One proton and two neutrons in the 0d3/2 shell with pairing and a quadrupole force: bounds on the lowest T = 1/2 level

One proton and two neutrons occupy one j = 3/2 orbit, a finite basis of 8 states, as in the simplest model of ³⁵Cl on a ³²S core. In MeV,
H = −1.5 n₀ − 0.2 n₁ + 0.6 n₂ − 0.2 n₃,
where n_J counts the pairs of angular momentum J = 0, …, 3 (isospin 1 for even J, 0 for odd). The pair energies are those of a quadrupole–quadrupole attraction, rounded, with a further 0.5 MeV of attraction for J = 0. Bound E, the lowest of the four levels with isospin T = 1/2 and any total spin I.

After allowing for any numerical error, bounds are rounded outwards (lower ones down, upper ones up). The percentage comes from the printed numbers.

⟨H⟩ depends only on the mean n_J ≥ 0, so minimizing it under any conditions that every state obeys bounds E from below. There are 3·2/2 = 3 pairs, so E ≥ 3·(−1.5) = −4.5. Written as a sum over pairs, T² fixes Y = n₀ + n₂ at T(T + 1)/2 + 3·3·1/8 = 3/2. These sum rules give −2.550, at n₀ = 3/2 and n₁ = 3/2.

The square of the rank-k multipole operator (k = 1, …, 3) can't be negative. Recoupled into pairs, it is G_k = 3 + 2 Σ R_k(J) n_J ≥ 0, with R_k(J) = −4(−1)^J{3/2 3/2 J; 3/2 3/2 k} (a 6j symbol). The isovector one (k ≥ 1) is G′_k = 9 + 2 (Σ_(J even) − 3 Σ_(J odd)) R_k(J) n_J ≥ 0. The SO(5) quasi-spin Casimir gives n₀ = [(3 − v)(11 − v)/4 + t(t + 1) − 3/4]/4 at seniority v and reduced isospin t. State counting allows (v, t) = (1, 1/2) and (3, 1/2), with n₀ = 5/4 and 0, so n₀ ≤ 5/4.

Of these 7 inequalities the minimum violates two. Each step imposes the violated one that raises the bound most.
1. Imposing n₀ ≤ 5/4 gives E ≥ −2.0250, at n₀ = 5/4, n₁ = 3/2 and n₂ = 1/4. In its place, G₁ (which was −2.2) would give no gain.
2. G₁ = 3 − (30 n₀ + 22 n₁ + 6 n₂ − 18 n₃)/15 is −1.8 there. Imposing G₁ ≥ 0 gains nothing, but moves the minimum to n₀ = 5/4, n₁ = 33/40, n₂ = 1/4 and n₃ = 27/40.
Now all 7 hold. The linear program's multipliers give a certificate, in which no term after the first is negative in this sector. Using Σ n_J = 3,
H = −2.025 + 2.1 (5/4 − n₀) + 0.8 (Y − 3/2) ≥ −2.025.
Leaving out one group at a time, the linear program falls to −2.550 without seniority, and can spare the G′_k, the even-rank G_k or the odd-rank G_k.

Trial states in this sector bound E from above. The best T = 1/2 vector in 5 determinants (3 ms), with n_J ≈ 1.25, 0.45, 0.25, 1.05, gives E ≤ −2.0249. (The state of seniority 1 does as well, to three decimals.) Before rounding, the best vector is within 10⁻⁶ MeV of the linear program (<1 ms), so −2.0250 ≤ E ≤ −2.0249 MeV. The sum rules alone fell short by 25% of the 2.0999 MeV of binding below 0.0750, the mean energy of all T = 1/2 states.

With one proton, other numbers of neutrons and the least isospin that each allows, the lower bound and the upper one are:
neutrons | levels | linear program | E ≤
1 | 2 | −0.20 | −0.19
2 | 4 | −2.03 | −2.02
3 | 3 | −0.10 | −0.09
4 | 1 | 1.37 | 1.38
The second difference E(1) + E(3) − 2E(2) is therefore between 3.74 and 3.78 MeV. So E(2) lies below the mean of its neighbours.